Exactly solvable pieces for the spin-1/2 Heisenberg model on a planar tiling (5⁴; 5².8), J = (1, 1, 1)

Spins 1/2 sit on an infinite planar tiling with the polygons (5⁴; 5².8) around its vertices. Its 2D cell has nine sites (A, B1 to B4, C1 to C4), and C3(0,−1) is C3 shifted by (0,−1) cells. Each cell's 14 bonds form three symmetry classes:
class 1, J₁ = 1: B1–C2, B1–C4, B2–C1, B2–C3(0,−1), B3–C1, B3–C2(1,0), B4–C3, B4–C4(1,1) (making octagons)
class 2, J₂ = 1: B1–B2, B3–B4 (making dimers)
class 3, J₃ = 1: A–C1, A–C2, A–C3, A–C4(0,1) (making four-arm stars)
H = Σ J Sᵢ·Sⱼ counts each bond once, with ħ = 1. Bound the ground-state energy per site, e.

Decimal bounds are rounded outwards (lower ones down, upper ones up). Gaps and percentages come from the printed numbers.

Let cₖ be the mean of ⟨S·S⟩ over class k. The classes have 8/9, 2/9 and 4/9 bonds per site, so e = (8/9)c₁ + (2/9)c₂ + (4/9)c₃. An operator inequality on a small piece, averaged over its symmetry copies, constrains c₁, c₂ and c₃ in any state. Minimizing e under such constraints gives a lower bound. A piece's sites are numbered as listed, and a sum of spins shares its letter with its quantum number.

Single bonds allow −3/4 ≤ c₁, c₂, c₃ ≤ 1/4, so e ≥ −7/6, with the optimum c = (−3/4, −3/4, −3/4).

Stars.
(a) On the three-arm star {B1, B2, C2, C4}, K = S₂+S₃+S₄ and T = S₁+K give S₁·K = (1/2)T(T+1) − (1/2)K(K+1) − 3/8, with minimum −5/4 at (K, T) = (3/2, 1) (next −3/4 at (1/2, 0), then 1/4 at (1/2, 1)). Its bonds 1–3, 1–4 (class 1) and 1–2 (class 2) give 2c₁ + c₂ ≥ −5/4, which the last optimum's −9/4 violates.
(b) The three-arm star {C1, A, B2, B3} has the levels of (a). Its bonds 1–3, 1–4 (class 1) and 1–2 (class 3) give 2c₁ + c₃ ≥ −5/4, which the last optimum's −9/4 violates.
(c) On the four-arm star {A, C1, C2, C3, C4(0,1)}, K = S₂+S₃+S₄+S₅ and T = S₁+K give S₁·K = (1/2)T(T+1) − (1/2)K(K+1) − 3/8, with minimum −3/2 at (K, T) = (2, 3/2) (next −1 at (1, 1/2), then 0 at (0, 1/2)). Its four bonds of class 3 give 4c₃ ≥ −3/2, which the last optimum's −3 violates.
By (a), (b) and (c), e = (2/9)(2c₁ + c₂) + (2/9)(2c₁ + c₃) + (1/18)(4c₃) ≥ −5/18 − 5/18 − 1/12 = −23/36, now at c = (−7/16, −3/8, −3/8).

Trial states give upper bounds.
Point the spins in a plane, with A at 0°, B1 at 30°, B2 at 270°, B3 at 270°, B4 at 30°, C1 at 120°, C2 at 180°, C3 at 180°, C4 at 180°, and turn them by 300° and 60° per cell along the two axes. Then c₁ = (1/4)cos 150°, c₂ = (1/4)cos 120° and c₃ = (1/8)cos 120° + (1/8)cos 180°, so e ≤ −0.3035.
Put C1, C2, C3 and C4 down and A, B1, B2, B3 and B4 up in every cell. Then 8 of 8, 0 of 2 and 4 of 4 bonds are antiparallel, so c = (−1/4, 1/4, −1/4) and e ≤ −5/18 < −0.2777.
On each antiparallel bond, with i up and j down, now apply exp(−2iθ SˣᵢSʸⱼ), and write s = sin θ, u = cos θ. These gates commute, and a partner of spin S shortens a site's mean spin by u^(2S). Summing 2S over a site's partners gives m = 4 (A), 2 (B1, B2, B3, B4) and 3 (C1, C2, C3, C4). With g = uᵐ⁻¹, a gated bond's ⟨S·S⟩ is multiplied by gᵢgⱼ + s(gᵢ + gⱼ), and any other's by u^(2S) for each partner that its ends don't share:
  c₁ = −(1/4)u³ − (1/4)su − (1/4)su²
  c₂ = (1/4)u⁴
  c₃ = −(1/4)u⁵ − (1/4)su² − (1/4)su³
At s = 0.42, c ≈ (−0.3686, 0.1696, −0.3189) and e ≤ −0.4316.
Or isolate the bonds {A, C2}, {B3, C1} and {B4, C3} and the two-arm star {B1, B2, C4}, repeated in every cell. Rotation-averaged ground states make all other bonds vanish. On {B1, B2, C4}, K = S₂+S₃ and T = S₁+K give S₁·K = (1/2)T(T+1) − (1/2)K(K+1) − 3/8, with minimum −1 at (K, T) = (1, 1/2). So e ≤ (−3 × 3/4 − 1)/9 = −13/36 < −0.3611.

Each row keeps the pieces above it, except in the last column. Gaps run from the exact fractions above to the −0.4316 of the gated state, relative to its magnitude.
pieces added | inequalities kept for these pieces (the strongest for each left side) | e ≥ | gap | e ≥ from these and single bonds
single bonds | 6 | −1.1667 | 170% | −1.1667
stars | 6 | −0.6389 | 48% | −0.6389
Of the inequalities kept in all rows together, three aren't printed above, as no bound in the table needs them.

So −0.6389 ≤ e ≤ −0.4316. The gated state leaves slack 0.6824 in (a), 0.1939 in (b) and 0.2244 in (c). Multiplied by 2/9, 2/9 and 1/18, that is 73%, 21% and 6% of the gap of 0.2073. With e ≤ −0.4316, the inequalities above force c₁ ≤ −0.110; c₃ ≥ −0.375.

Varying J₃ alone also uses:
  2c₁ ≥ −1, from equal weights on the two-arm star {B1, C2, C4}
The bound is then a broken line:
J₃ | optimal c | e ≥
0 to 1/2 | (−1/2, −1/4, −1/4) | −1/2 − (1/9)J₃
1/2 to 2 | (−7/16, −3/8, −3/8) | −17/36 − (1/6)J₃